The vertical singlet–triplet gap of arsabenzene, by partitioning

Arsabenzene, C₅H₅As, is the planar ring As–CH–CH–CH–CH–CH, numbered 1 to 6 in that order. The ring atoms lie on a circle in the yz plane, with z pointing from its centre to As1 and numbers increasing from +z towards +y, and outside bonds are radial. Its bonds, and their symmetric copies, are As1–C2 = 1.86, C2–C3 = 1.40, C3–C4 = 1.40 and C–H = 1.09 Å. Ĥ is the Coulomb Hamiltonian of 6 π electrons (62 more are frozen) in 6 orbitals: π₁² π₂² π₃² of Hartree–Fock (RHF) in cc-pVDZ, and the 3 virtual π combinations closest to the STO-3G space. Its rounded integrals define a finite-basis problem, not the continuum one. Energies are in mEh, with totals counted from E(RHF) = −2426.394 Eh. The Fock levels are π₁ −483 (25% on C4), π₂ −356 (27% each on C2 and C6), π₃ −303 (43% on As1), π₄ 138 (44% on As1), π₅ 225 (27% each on C3 and C5) and π₆ 410 (28% on C4). Percentages are uncertified weights of orbitals on atoms and, below, of vectors in excitations i → a of the RHF determinant (only the largest are listed). The active orbitals are then relaxed to minimize the mean energy of the two states below (CASSCF), and keep their names.

Bound G = E(triplet) − E(singlet) between the lowest states of each spin in these orbitals (labels in C₂v), from growing sets of perturbatively selected configurations. Bounds are rounded outwards. Widths are taken from the printed bounds; other table entries, intermediate steps and diagnostics use unrounded values.

As an exception, the bounds on G come from the printed bounds on the two energies. The Ritz bound U is rounded up.

Each set starts from the heaviest configuration in its spin's lowest state, as found by an untimed diagonalization. The kept configurations give a Ritz bound U, with residual r. Replacing Ĥ's block among the others by anything smaller gives a lower bound, as a small Schur complement. Two choices are a flat floor q, and a scaled diagonal U + κ(D − U), with D each configuration's mean energy. The best q and κ are found from that whole block, and proved by Cholesky factorizations. For small r, the scaled bound is usually about U − e₂/κ, where e₂ = Σr²/(D − U) is the second-order correction.

The singlet (95 ¹A₁ states) starts from RHF's occupations. Its largest second-order terms are 15.8 (π₂ π₃ → π₄ π₅), 12.3 (π₃² → π₄²) and 9.80 (π₂² → π₅²). With a residual norm of 208.83 and q = 158, the flat bound is 80.32 − √(77.68² + 208.83²) ≈ −142.5.
kept | ms | U | ‖r‖ | q | flat bound | e₂ | κ | scaled bound | state that limits κ
1 | 4 | 2.7 | 209 | 158 | −142.5 | 69.6 | 0.29 | −131.6 | 21% π₁ → π₄
4 | 3 | −24.0 | 187 | 174 | −142.0 | 42.7 | 0.42 | −108.0 | 8.3% π₁² → π₅²
7 | 3 | −42.7 | 160 | 174 | −134.9 | 26.5 | 0.44 | −98.3 | 12% π₁ → π₄
14 | 3 | −63.2 | 90.8 | 176 | −98.4 | 7.34 | 0.52 | −77.7 | 14% π₁ π₃ → π₄²
25 | 4 | −68.2 | 65.9 | 188 | −95.9 | 3.62 | 0.57 | −75.8 | 18% π₁ π₃ → π₄²
43 | 4 | −71.6 | 32.6 | 337 | −75.2 | 0.829 | 0.70 | −73.1 | 15% π₁ π₂ π₃ → π₄ π₅ π₆
With 25 kept, the scaled bound is 3.1 under the uncertified −72.697, and the flat one 23. Plain U − e₂ is no bound: with 1 kept it gives −66.9, above that −72.697.

The triplet (93 ³A₁ states) starts from π₃ → π₄. Left outside is a state that is 78% π₂ → π₅, too low for a useful κ. With a residual norm of 204.99 and q = 99, the flat bound is 101.46 − √(2.46² + 204.99²) ≈ −103.6.
kept | ms | U | ‖r‖ | q | flat bound | e₂ | κ | scaled bound | state that limits κ
1 | 3 | 104.0 | 205 | 99 | −103.6 | – | – | – | 78% π₂ → π₅
3 | 5 | 85.8 | 192 | 154 | −75.4 | 55.0 | 0.19 | −51.9 | 34% π₁ → π₄
14 | 5 | 54.6 | 140 | 161 | −61.6 | 25.4 | 0.27 | −28.5 | 34% π₁ → π₄
15 | 5 | 50.5 | 130 | 162 | −59.1 | 21.2 | 0.28 | −25.9 | 34% π₁ → π₄
27 | 5 | 37.3 | 102 | 333 | −1.1 | 11.9 | 0.56 | 13.6 | 24% π₃ → π₆
44 | 6 | 24.7 | 59.8 | 360 | 12.3 | 3.10 | 0.65 | 19.5 | 28% π₃ → π₆
With 27 kept, the scaled bound is 7.3 under the uncertified 20.885, and the flat one 22. Plain U − e₂ is no bound: with 3 kept it gives 30.8, above that 20.885. Ignoring the signs outside the kept 27, as Gershgorin's discs do, would cut κ from 0.56 to 0.04.

Factorizations show that no other symmetry of either spin in this space falls below its bound. Row by row, with the better lower bound, G lies in [−106.3, 235.6], [−27.9, 193.8], [14.2, 152.9], [37.3, 128.2], [81.8, 113.1] and [91.1, 97.8]. The last is [2.47, 2.67] eV, with a width of 7.2% of the uncertified |G| = 93.58 mEh. In this space the singlet is lower, as row 3 is the first to show.